The occupation of 5π in CuCN from density matrices under an energy cap

CuCN is linear, in the order Cu–C–N along z. It has Cu–C = 1.84 Å and C–N = 1.17 Å. Ĥ is the Coulomb Hamiltonian of 8 electrons (34 more are frozen) in 8 orbitals: 10σ² 11σ² 4π⁴ of Hartree–Fock (RHF) in def2-TZVP, and the span of their 4 most occupied MP2 natural virtuals. Its rounded integrals define a finite-basis problem, not the continuum one. Energies are in mEh, with totals counted from E(RHF) = −1731.275 Eh. The Fock levels are 10σ −531 (60% on N), 11σ −444, 4π −411 (54% on N), 5π 372 (54% on C), 12σ 531 and 13σ 1135. Percentages are uncertified weights of orbitals on atoms and, below, of vectors in excitations i → a of the RHF determinant (only the largest are listed).

ψ is the lowest of 492 ¹A₁ states (in C₂v), and A is the occupation of 5π, the number of electrons in that shell. Operators are projected on these states. Enclose ⟨A⟩ in ψ by semidefinite programs over the 352 elements of the one- and two-electron density matrices, given the electron number N, the spin S and an upper bound U on the energy. Bounds are rounded outwards. Widths are taken from the printed bounds; other table entries, intermediate steps and diagnostics use unrounded values.

The one-electron matrix of A has the rounded eigenvalues 0 (×6), 1 (×2). Filling the unrounded ones from either end with 4 pairs gives A₋ = 0 ≤ A ≤ A₊ = 4. Every state has ⟨O†O⟩ ≥ 0 for O ~ aa (D), a†a† (Q) and a†a (G), and ⟨O†O + OO†⟩ ≥ 0 for aaa (T1) and a†aa (T2). For O ~ a†a that keep its spin and spatial symmetry, the eigenstate ψ also obeys 8 Brillouin equations ⟨[Ĥ, O]⟩ = 0 (B) and, being the lowest, stability, ⟨[O†, [Ĥ, O]]⟩ ≥ 0 (St). So ⟨A⟩ lies between the extremes of A over all density matrices that pass these tests and have ⟨Ĥ⟩ ≤ U; no gap is needed. With U = −104.83, from full CI, verified dual solutions give these intervals, whose widths are in units of 0.111, the distance from RHF's 0 to the uncertified true 0.111:
conditions | largest block | seconds | energy ≥ | ⟨A⟩ | width
D and occupations ≤ 2 | 16 | 0.13 | −2662 | [A₋, A₊] | 36
DQ | 16 | 0.17 | −631 | [0.00, 2.38] | 21
DQG | 24 | 0.35 | −111.2 | [0.06, 0.21] | 1.4
DQG + B | 24 | 0.35 | −111.2 | [0.06, 0.21] | 1.4
DQG + T1 + T2 | 160 | 7.4 | −105.47 | [0.093, 0.137] | 0.40
DQG + T1 + T2 + B | 160 | 7.8 | −105.47 | [0.093, 0.137] | 0.40

B removes under 3% of the DQG width. It cannot raise the energy bound, since the relaxed set is closed under orbital rotations. T1 and T2 take the distance from that bound to U from 6.37 to 0.64, for which a square-root law predicts a width of 0.15×√(0.64/6.37) ≈ 0.048; it is 0.044. Keeping occupations between 0 and 2, DQG + B gives [0.05, 0.26] without D, [0.04, 0.27] without Q and [0.00, 2.36] without G.

On states of this N and S, with the squares O†O sorted by O's spin, the DQG certificates read, with rounded multipliers, A − 0.06 ⪰ 0.00381(U − Ĥ) + squares, whose mean in ψ includes 61% from singlet G, 19% from triplet G and 9.1% from singlet Q; and 0.21 − A ⪰ 0.00749(U − Ĥ) + squares, whose mean in ψ includes 61% from singlet G, 19% from triplet G and 9.2% from singlet Q. DQG's extreme one-electron density matrices (uncertified) differ most in:
element | of A | at the minimum | in ψ | at the maximum
5π (one orbital) | 1 | 0.031 | 0.056 | 0.102
4π (one orbital) | 0 | 1.969 | 1.946 | 1.902
10σ | 0 | 1.988 | 1.988 | 1.983
11σ–12σ | 0 | 0.006 | 0.007 | 0.012
The minimum has |⟨[Ĥ, O]⟩| = 1.6 for the rotation of 4π into 5π, and a violated doublet T2 condition, led by a†(4π) a(5π) a(10σ). The maximum has |⟨[Ĥ, O]⟩| = 1.2 for the rotation of 4π into 5π, and a violated doublet T2 condition, led by a†(4π) a(4π) a(5π).

Looser caps give these intervals, beside the extremes over genuine states under the same cap:
cap U | all ¹A₁ states (uncertified) | DQG | DQG + B | DQG + B + St
none | – | [A₋, A₊] | [A₋, A₊] | [A₋, A₊]
0 (RHF) | [0.00, 0.58] | [A₋, 0.63] | [A₋, 0.63] | [A₋, 0.63]
−98.3 (CISD) | [0.06, 0.19] | [0.04, 0.25] | [0.04, 0.25] | [0.04, 0.25]
−104.83 (full CI) | [0.1098, 0.1131] | [0.06, 0.21] | [0.06, 0.21] | [0.06, 0.21]